Intermediate Hamiltonians for a well behind a barrier in two dimensions

In the continuum in two dimensions, H = −∇² + V(r) (ħ = 1, mass ½), with V(r) = 40(r² − 2)e^(−r²/2). Bound the lowest level E with |m| = 1 and with |m| = 2, by splitting off a solvable Coulomb Hamiltonian H₀ and projecting the rest on N functions. Errors, in brackets, are relative to the binding energy.

Bounds are rounded outwards (lower ones down, upper ones up), and the Sturmians' κ and Z in the safe direction. Errors come from the printed numbers.

Write H = H₀ + W with W > 0. By Cauchy–Schwarz, W ≥ Σ|i⟩(B⁻¹)ᵢⱼ⟨j| for any N functions, where Bᵢⱼ = ⟨i|1/W|j⟩. Bazley takes H₀'s lowest eigenstates, so the levels are bounded below by those of an N×N matrix, but capped at the first level of H₀ that is left out. Ritz's upper bound uses ⟨i|W|j⟩ in place of B⁻¹. Integrals and eigenvalues are enclosed in interval arithmetic, and errors are measured from the middle of a validated node count's interval. The tables give that matrix's lowest eigenvalue, the cap, and the resulting bounds.

For |m| = 1, −46.568096 < E < −46.568095, and the next level is between −18.32 and −18.31. The base potential −34/r leaves W = 34/r + 40(r² − 2)e^(−0.5r²). H₀'s levels begin −1156/9, −46.24 and −1156/49, and its first two reduced radial functions are r^(3/2) e^(−34r/3) and (1 − 68r/15)r^(3/2) e^(−34r/5). In the first, ⟨1/W⟩ ≈ 0.01279782, whose inverse 78.1383 replaces ⟨W⟩ ≈ 179.910. For N = 2, with normalized functions, B ≈ [[0.012797825, −0.024251297], [−0.024251297, 0.27673053]] and B⁻¹ ≈ [[93.6982, 8.21125], [8.21125, 4.33322]].
N | matrix's lowest | cap | lower | Ritz | lower, next level
1 | −50.31 | −46.24 | −50.4 (8.2%) | 51.5 (211%) | −46.3 (153%)
2 | −47.284 | −1156/49 | −47.29 (1.6%) | −46.36 (0.45%) | −29.4 (61%)
3 | −46.955 | −1156/81 | −46.96 (0.84%) | −46.471 (0.21%) | −27.6 (51%)
4 | −46.952 | −1156/121 | −46.96 (0.84%) | −46.478 (0.19%) | −25.9 (41%)
6 | −46.9503 | −1156/225 | −46.96 (0.84%) | −46.479 (0.19%) | −24.4 (33%)

The deeper base −100/r, tuned for N = 6, has the levels −10000/9, −400 and −10000/49. In its lowest state, ⟨1/W⟩ ≈ 0.000638419, whose inverse 1566.37 replaces ⟨W⟩ ≈ 2142.58. For N = 2, with normalized functions, B ≈ [[0.000638419, −0.000258142], [−0.000258142, 0.00214230]] and B⁻¹ ≈ [[1646.60, 198.411], [198.411, 490.696]].
N | matrix's lowest | cap | lower | Ritz | lower, next level
1 | 455.3 | −400 | −400 (759%) | 1032 (2320%) | −400 (2080%)
2 | 15.05 | −10000/49 | −205 (340%) | 44.9 (196%) | −205 (1020%)
3 | −40.37 | −10000/81 | −123.5 (165%) | −35.7 (23%) | −124 (577%)
4 | −46.56080 | −10000/121 | −82.7 (78%) | −46.500 (0.15%) | −82.7 (352%)
6 | −46.5787 | −400/9 | −46.579 (0.023%) | −46.556 (0.026%) | −44.5 (143%)
The cap sets the lower bound on E at N = 1, 2, 3 and 4.

Bound Coulomb states are not complete, but the Sturmians Sₙ, which are r^(3/2) e^(−κr) times Laguerre polynomials orthonormal in the weight 1/r, are. With a base −Z/r, they make H₀ + κ² diagonal, with entries 2κ(n + 1.5) − Z for n = 0, 1, …. Projecting W on Sₙ/r then proves E ≥ −κ² if that diagonal plus B⁻¹ is positive, and no omitted entry is negative. Any Z ≥ 34 keeps W positive, and Z is taken about as large as the omitted entries allow. The Ritz column uses its own κ, at which −κ² is its result. For N = 1, κ = 6.97 and Z = 34.8 give the entries −13.89 and 0.05, and B⁻¹ ≈ 13.8959 lifts the first to 0.0059. For N = 2, κ = 6.842 and Z = 47 give the entries −26.474, −12.79 and 0.894. Then B ≈ [[0.03444762, −0.01021963], [−0.01021963, 0.04672132]], and the sum [[4.57012, 6.79046], [6.79046, 10.0988]] has determinant 0.042.
N | κ | Z | lower | Sturmian Ritz | time
1 | 6.97 | 34.8 | −48.6 (4.4%) | −34.8 (25%) | 0.1 s
2 | 6.842 | 47 | −46.82 (0.54%) | −45.72 (1.8%) | 0.2 s
3 | 6.8256 | 61 | −46.589 (0.045%) | −46.25 (0.68%) | 0.4 s
4 | 6.82445 | 75 | −46.5732 (0.011%) | −46.536 (0.069%) | 0.5 s
6 | 6.824096 | 102 | −46.56829 (0.00042%) | −46.5670 (0.0024%) | 0.8 s
From below, four Sturmians beat the best result with six bound states.

For |m| = 2, −31.132954 < E < −31.132953, and the next level is between −5.848 and −5.847. With the base −34/r, H₀'s levels begin −46.24, −1156/49 and −1156/81, and its first two reduced radial functions are r^(5/2) e^(−34r/5) and (1 − 68r/35)r^(5/2) e^(−34r/7). In the first, ⟨1/W⟩ ≈ 0.178019, whose inverse 5.61738 replaces ⟨W⟩ ≈ 28.3040. For N = 2, with normalized functions, B ≈ [[0.1780189, −0.09461161], [−0.09461161, 0.1524057]] and B⁻¹ ≈ [[8.38327, 5.20423], [5.20423, 9.79216]].
N | matrix's lowest | cap | lower | Ritz | lower, next level
1 | −40.62 | −1156/49 | −40.7 (31%) | −17.9 (43%) | −23.6 (304%)
2 | −38.93 | −1156/81 | −39.0 (25%) | −25.9 (17%) | −14.28 (144%)
3 | −37.79 | −1156/121 | −37.8 (21%) | −27.8 (11%) | −12.81 (119%)
4 | −37.201 | −1156/169 | −37.3 (20%) | −28.5 (8.5%) | −12.78 (119%)
6 | −36.59 | −4 | −36.6 (18%) | −29.1 (6.5%) | −12.77 (118%)

The deeper base −78/r, tuned for N = 6, has the levels −243.36, −6084/49 and −676/9. In its lowest state, ⟨1/W⟩ ≈ 0.00316157, whose inverse 316.299 replaces ⟨W⟩ ≈ 410.078. For N = 2, with normalized functions, B ≈ [[0.00316157, −0.00140951], [−0.00140951, 0.00866279]] and B⁻¹ ≈ [[341.037, 55.4897], [55.4897, 124.465]].
N | matrix's lowest | cap | lower | Ritz | lower, next level
1 | 72.9 | −6084/49 | −124.2 (299%) | 167 (636%) | −125 (2040%)
2 | −24.83 | −676/9 | −75.2 (142%) | −17.1 (45%) | −75.2 (1190%)
3 | −31.1091 | −6084/121 | −50.3 (62%) | −31.044 (0.29%) | −50.3 (760%)
4 | −31.133155 | −36 | −36.0 (16%) | −31.1233 (0.031%) | −36.0 (516%)
6 | −31.133659 | −6084/289 | −31.13366 (0.0023%) | −31.1319 (0.0034%) | −21.1 (261%)
The cap sets the lower bound on E at N = 1, 2, 3 and 4.

With Sturmians, the entries are 2κ(n + 2.5) − Z. For N = 1, κ = 5.67 and Z = 39.6 give the entries −11.25 and 0.09, and B⁻¹ ≈ 11.2522 lifts the first to 0.0022. For N = 2, κ = 5.593 and Z = 50 give the entries −22.035, −10.849 and 0.337. Then B ≈ [[0.0442624, −0.00758228], [−0.00758228, 0.0406150]], and the sum [[1.30392, 4.35707], [4.35707, 14.5859]] has determinant 0.035.
N | κ | Z | lower | Sturmian Ritz | time
1 | 5.67 | 39.6 | −32.2 (3.4%) | −27.8 (11%) | 80 ms
2 | 5.593 | 50 | −31.29 (0.50%) | −29.5 (5.2%) | 0.2 s
3 | 5.5839 | 61 | −31.180 (0.15%) | −30.95 (0.59%) | 0.3 s
4 | 5.58035 | 72 | −31.1404 (0.024%) | −30.98 (0.49%) | 0.5 s
6 | 5.579764 | 94 | −31.13377 (0.0026%) | −31.1269 (0.019%) | 1.2 s
From below, these Sturmians don't beat the best result with six bound states.